An electron and a repulsive charge in a spherical cavity: local-energy bounds

In effective atomic units, H = −½∇² + 1/r acts in the 3D continuum region r < 6, with ψ = 0 at r = 6. Bound E, the lowest level with ℓ = 3, from both sides. Levels are counted within that sector.

Bounds, including intermediate ones, are rounded outwards (lower ones down, upper ones up). Gaps and shortfalls come from the printed numbers.

Since 1/r ≥ 1/6, and the lowest level without it is at least 0.6782, E ≥ 0.8448.

Put r = 6x and write the radial function as r³ f(x). On 0 < x < 1,
  Hf = [−x f″ − 8f′ + 12f]/(72x).
The boundary condition is f(1) = 0. If f > 0 inside, E lies between the extremes of the local energy e = Hf/f (Barta). For e to stay finite, f needs f′(0) = (3/2)f(0) (the cusp) and f″(1) = −8f′(1).

For f = a₀ + a₁x + a₂x² + a₃x³ that means 3a₀ − 2a₁ = 0, a₀ + a₁ + a₂ + a₃ = 0 and 4a₁ + 9a₂ + 15a₃ = 0, so f = 4 + 6x − 21x² + 11x³ = (1 − x)(4 + 10x − 11x²). Then e = (75 − 22x)/(48 + 120x − 132x²), which is least near x = 0.55 and greatest at x = 0, so 0.849 ≤ E ≤ 1.5625.

Degree 7 allows:
  f = (1 − x)(8 + 20x − x² − 39x³ − 9x⁴ + 41x⁵ − 15x⁶) = 8 + 12x − 21x² − 38x³ + 30x⁴ + 50x⁵ − 56x⁶ + 15x⁷,
  f′ = 12 − 42x − 114x² + 120x³ + 250x⁴ − 336x⁵ + 105x⁶,
  f″ = −42 − 228x + 360x² + 1000x³ − 1680x⁴ + 630x⁵,
  72x·Hf = 522x + 888x² − 1776x³ − 2640x⁴ + 4968x⁵ − 2142x⁶ + 180x⁷,
  e = (87 + 235x − 61x² − 501x³ + 327x⁴ − 30x⁵)/(96 + 240x − 12x² − 468x³ − 108x⁴ + 492x⁵ − 180x⁶).
Expand both polynomials in x^j(1 − x)^(6 − j):
j | numerator | denominator | ratio
0 | 87 | 96 | 0.9063
1 | 757 | 816 | 0.9277
2 | 2419 | 2628 | 0.9205
3 | 3345 | 3804 | 0.8793
4 | 2113 | 2256 | 0.9366
5 | 574 | 600 | 0.9567
6 | 57 | 60 | 0.9500
The denominators are positive, so f has no other zero and e is a weighted mean of the ratios. Rows 3 and 5 prove 0.8793 ≤ E ≤ 0.9567. Subdivision sharpens that to 0.9062 ≤ E ≤ 0.9511, with e least at x = 0.

The next level in the sector is Δ ≈ 0.886 higher. Polynomials fitted to flatten e about a numerical solution's energy, checked exactly, give:
degree | lower | upper | gap/Δ | seconds
5 | 0.902 | 0.956 | 0.061 | 0.008
7 | 0.9253 | 0.9297 | 0.0050 | 0.009
9 | 0.92742 | 0.92759 | 1.9e-4 | 0.01
11 | 0.9275054 | 0.9275093 | 4.4e-6 | 0.02
14 | 0.927507327 | 0.927507355 | 3.2e-8 | 0.05

At E ≈ 0.9275 the eigenfunction's series begins 1 + 1.5x − 2.71x² − 4.42x³ + 2.91x⁴ + 5.50x⁵, and f/8 begins 1 + 1.5x − 2.63x² − 4.75x³ + 3.75x⁴ + 6.25x⁵. The printed f of degree 7 has ⟨r⟩ ≈ 4.224, against 4.207 for the eigenfunction (both uncertified). Its bounds are 0.051 Δ apart, while its mean energy is only 1.5e-4 Δ above E (from unrounded values). The comparison bound falls short of the best upper bound by 0.093 Δ (potential's minimum).

Local-energy bounds on the same level with ∂ψ/∂r = −σψ at r = 6:
σ | lower | upper
0 | 0.48147 | 0.48148
0.2 | 0.55761 | 0.55762
2 | 0.80764 | 0.80765
∞ (ψ = 0) | 0.92750 | 0.92751